Bounds on ground-state correlations in the attractive Hubbard model on the triangular necklace at n = 1

Spin-½ electrons move on an infinite one-dimensional lattice with sites A, B and C in each cell. Each cell's bonds, with the far end's cell offset in brackets, are of three types:
  α (in triangles): A–B, A–C, with t = 1
  β (in triangles): B–C, with t = 1
  γ (backbone): A–A(1), with t = 0.5
Coordination numbers are 4 for A, and 2 for B and C.

  H = −Σ_bonds t T_ij + Σ_sites U d_i,

with T_ij = Σ_σ (c†_iσ c_jσ + h.c.), n_i = n_i↑ + n_i↓ and d_i = n_i↑ n_i↓. Here U = −2. There is n = 1 electron per site, and e is the ground-state energy per site. What can be proved about ⟨d(B0)⟩ and ⟨n(B0)⟩ and about other local means, in any ground state averaged over the translations and point symmetries of H? Sites are named by position, so B1 is site B of cell 1.

Bounds and proved ranges are rounded outwards (lower ends down, upper ends up). Percentages and ratios come from the printed numbers.

Averaging also over spin rotations changes none of the means bounded here. The state's expectation values (moments) have the given density, and obey four more kinds of constraint. Minimizing and maximizing a mean over all symmetric moments that do so is a semidefinite program, whose dual certifies the range.

Positivity: ⟨O†O⟩ ≥ 0 for every O on one bond, and for all linear combinations of the following. Operators are taken from windows: those of radius 0 to 4, counted in bonds, around the site B0 hold 1, 3, 5, 11 and 17 sites. The largest supplies c_i; b_i. That of radius 2 supplies S_i; {n_i, n_i²}; c_i c_i; c†_i c_j; c_i c_j; ñ_i c_j; S_i c_j; c†_i c_j c_j; S_i S_j; S_i c_l. Here a pair i, j is a bond; l is two bonds from i; ñ_i = n_i − 1; b_iσ = (2n_i,−σ − 1)c_iσ; S is the spin. Adjoints and all spin components are included. Positivity is also imposed for all O on the sites A0 B0 C0 A1. These involve 848 moments and give e ≥ −1.7907.

Energy: a ground state lies below every trial state. Uncorrelated sites, filled at random so as to minimize just the on-site terms, have energy −1. A BCS state (on-site pair amplitudes up to 0.32) gives e ≤ −1.7430. Matrix-product states of bond dimension 16, 40 and 100 give e ≤ −1.7710, −1.7752 and −1.7760. So the moments' energy is held below −1.7760.

Stationarity: ⟨[H, O]⟩ = 0 for every number-conserving O. A search among O of low degree gave 31 independent equations with no new moments, raising the bound to −1.7894. Of five simple examples, the three most violated without stationarity follow. We write P_ij = c†_i↑ c†_i↓ c_j↓ c_j↑ + h.c., X_ij = Σ_σ (c†_iσ c_jσ + h.c.) n_i,−σ, Y_ij = Σ_σ (c†_iσ c_jσ + h.c.)(n_i,−σ − n_j,−σ)², S_ij = ½ c†_i σ c_j + h.c. (σ being the Pauli matrices) and R_kij = c†_k↑ c†_k↓ (c_i↓ c_j↑ + c_j↓ c_i↑) + h.c.
O = Σ_σ n_i,−σ c†_iσ c_jσ − h.c., with i = C0, j = B0, gives after merging equivalent terms
  4⟨d(B0)⟩ + ⟨X(B0,A0)⟩ − ⟨n(B0) n(C0)⟩ + 4⟨S(B0)·S(C0)⟩ + 2⟨P(B0,C0)⟩ − ⟨Y(B0,C0)⟩ − 0.5⟨n(B0) T(A0,C0)⟩ + 2⟨S(B0)·S(A0,C0)⟩ + ⟨R(B0,A0,C0)⟩ = 0.
From the best trial state's unrounded means these terms are about 1.341, 0.295, −0.518, −0.486, 0.985, −1.109, −0.279, −0.367 and 0.138, which cancel to three decimals. Without stationarity, the moments found at the lowest and highest ⟨d(B0)⟩ make it −0.41 and 0.25.
O = Σ_σ n_i,−σ c†_iσ c_jσ − h.c., with i = B0, j = A0, gives after merging equivalent terms
  4⟨d(B0)⟩ − ⟨n(A0) n(B0)⟩ + 4⟨S(A0)·S(B0)⟩ + 2⟨P(A0,B0)⟩ + ⟨X(A0,B0)⟩ − ⟨X(B0,A0)⟩ − ⟨Y(A0,B0)⟩ + ⟨X(B0,C0)⟩ + ⟨X(B0,A1)⟩ − 0.5⟨n(B0) T(A0,C0)⟩ + 2⟨S(B0)·S(A0,C0)⟩ + ⟨R(B0,A0,C0)⟩ = 0.
From the best trial state's unrounded means these terms are about 1.34084, −0.94461, −0.25012, 0.54380, 0.34840, −0.29479, −0.61191, 0.51869, −0.14325, −0.27879, −0.36668 and 0.13823, with sum −0.00019. Without stationarity, the moments found at the lowest and highest ⟨d(B0)⟩ make it −0.16 and 0.20.
O = Σ_σ c†_iσ c_jσ − h.c., with i = B0, j = A0, gives after merging equivalent terms
  −2⟨n(A0)⟩ + 2⟨n(B0)⟩ − ⟨T(A0,B0)⟩ + 2⟨X(A0,B0)⟩ − 2⟨X(B0,A0)⟩ + ⟨T(B0,C0)⟩ + ⟨T(B0,A1)⟩ = 0.
From the best trial state's unrounded means these terms are about −2.235, 1.882, −0.786, 0.697, −0.590, 1.255 and −0.223, which cancel to three decimals. Without stationarity, the moments found at the lowest and highest ⟨d(B0)⟩ make it −0.16 and 0.19.

Stability: the state is a ground state of H − μN for some chemical potential μ, so ⟨O†[H − μN, O]⟩ ≥ 0. This is imposed for linear combinations of one-site operators from the window of radius 2. Since μ is unknown, they have to conserve N. For Hermitian O it is the sum rule ⟨[O, [H, O]]⟩ ≥ 0:
  O = d(B0) gives ⟨X(B0,A0)⟩ + ⟨X(B0,C0)⟩ ≥ 0;
  O = n(B0) gives ⟨T(A0,B0)⟩ + ⟨T(B0,C0)⟩ ≥ 0.

The table has the proved ranges as constraints are added, and then as some are weakened again.
constraints | ⟨d(B0)⟩ | ⟨n(B0)⟩ | seconds
single bonds and energy | 0.021 to 0.673 | 0.557 to 1.443 | 0.1
positivity and energy | 0.259 to 0.418 | 0.833 to 1.068 | 10
+ stationarity | 0.294 to 0.384 | 0.884 to 1.020 | 10
+ stability | 0.294 to 0.384 | 0.884 to 1.020 | 11
all four, with the mean-field ceiling −1.7430 | 0.272 to 0.442 | 0.858 to 1.118 | 11
no energy ceiling | 0.000 to 0.610 | 0.678 to 1.372 | 7
no energy ceiling and no stability | 0.000 to 0.615 | 0.667 to 1.386 | 8
For ⟨d(B0)⟩, stationarity narrows the range by 43%. With no ceiling it is 6.8 times as wide. For ⟨n(B0)⟩, stationarity narrows the range by 42%. With no ceiling it is 5.1 times as wide.

With all constraints, the proved ranges are these, beside uncertified values.
mean | bonds apart | proved range | best trial state | mean field
⟨n(B0)⟩ | 0 | 0.884 to 1.020 | 0.941 | 0.980
⟨n(A0)⟩ | 0 | 0.961 to 1.232 | 1.118 | 1.040
⟨d(B0)⟩ | 0 | 0.294 to 0.384 | 0.335 | 0.342
⟨d(A0)⟩ | 0 | 0.314 to 0.477 | 0.408 | 0.345
⟨T(B0,C0)⟩ | 1 | 0.993 to 1.498 | 1.255 | 1.084
⟨T(A0,A1)⟩ | 1 | 0.569 to 0.910 | 0.692 | 0.598
⟨T(A0,B0)⟩ | 1 | 0.647 to 0.917 | 0.786 | 0.895
⟨S(A0)·S(B0)⟩ | 1 | −0.080 to −0.043 | −0.063 | −0.088
⟨S(A0)·S(A1)⟩ | 1 | −0.078 to −0.016 | −0.035 | −0.034
⟨S(B0)·S(C0)⟩ | 1 | −0.153 to −0.095 | −0.122 | −0.124
⟨S(B0)·S(A1)⟩ | 2 | −0.026 to 0.004 | −0.005 | −0.004
⟨S(A0)·S(A2)⟩ | 2 | −0.099 to 0.050 | −0.002 | −0.001
⟨n(A0) n(B0)⟩ | 1 | 0.815 to 1.078 | 0.945 | 0.936
⟨n(B0) n(C0)⟩ | 1 | 0.261 to 0.987 | 0.518 | 0.832
⟨n(A0) n(A1)⟩ | 1 | 0.709 to 1.524 | 1.102 | 1.038
⟨P(A0,A1)⟩ | 1 | −0.096 to 0.411 | 0.220 | 0.194

The sign of the spin correlation is antiferromagnetic for ⟨S(A0)·S(B0)⟩, ⟨S(A0)·S(A1)⟩ and ⟨S(B0)·S(C0)⟩, and left open for ⟨S(B0)·S(A1)⟩ and ⟨S(A0)·S(A2)⟩. The ranges prove, for instance, ⟨T(B0,C0)⟩ > ⟨T(A0,A1)⟩, ⟨T(B0,C0)⟩ > ⟨T(A0,B0)⟩, ⟨S(A0)·S(B0)⟩ > ⟨S(B0)·S(C0)⟩ and ⟨S(A0)·S(A1)⟩ > ⟨S(B0)·S(C0)⟩. They exclude the mean-field value of ⟨S(A0)·S(B0)⟩. The energy itself is known to 1.7% of the 0.7760 gained over the uncorrelated sites: −1.7894 ≤ e ≤ −1.7760.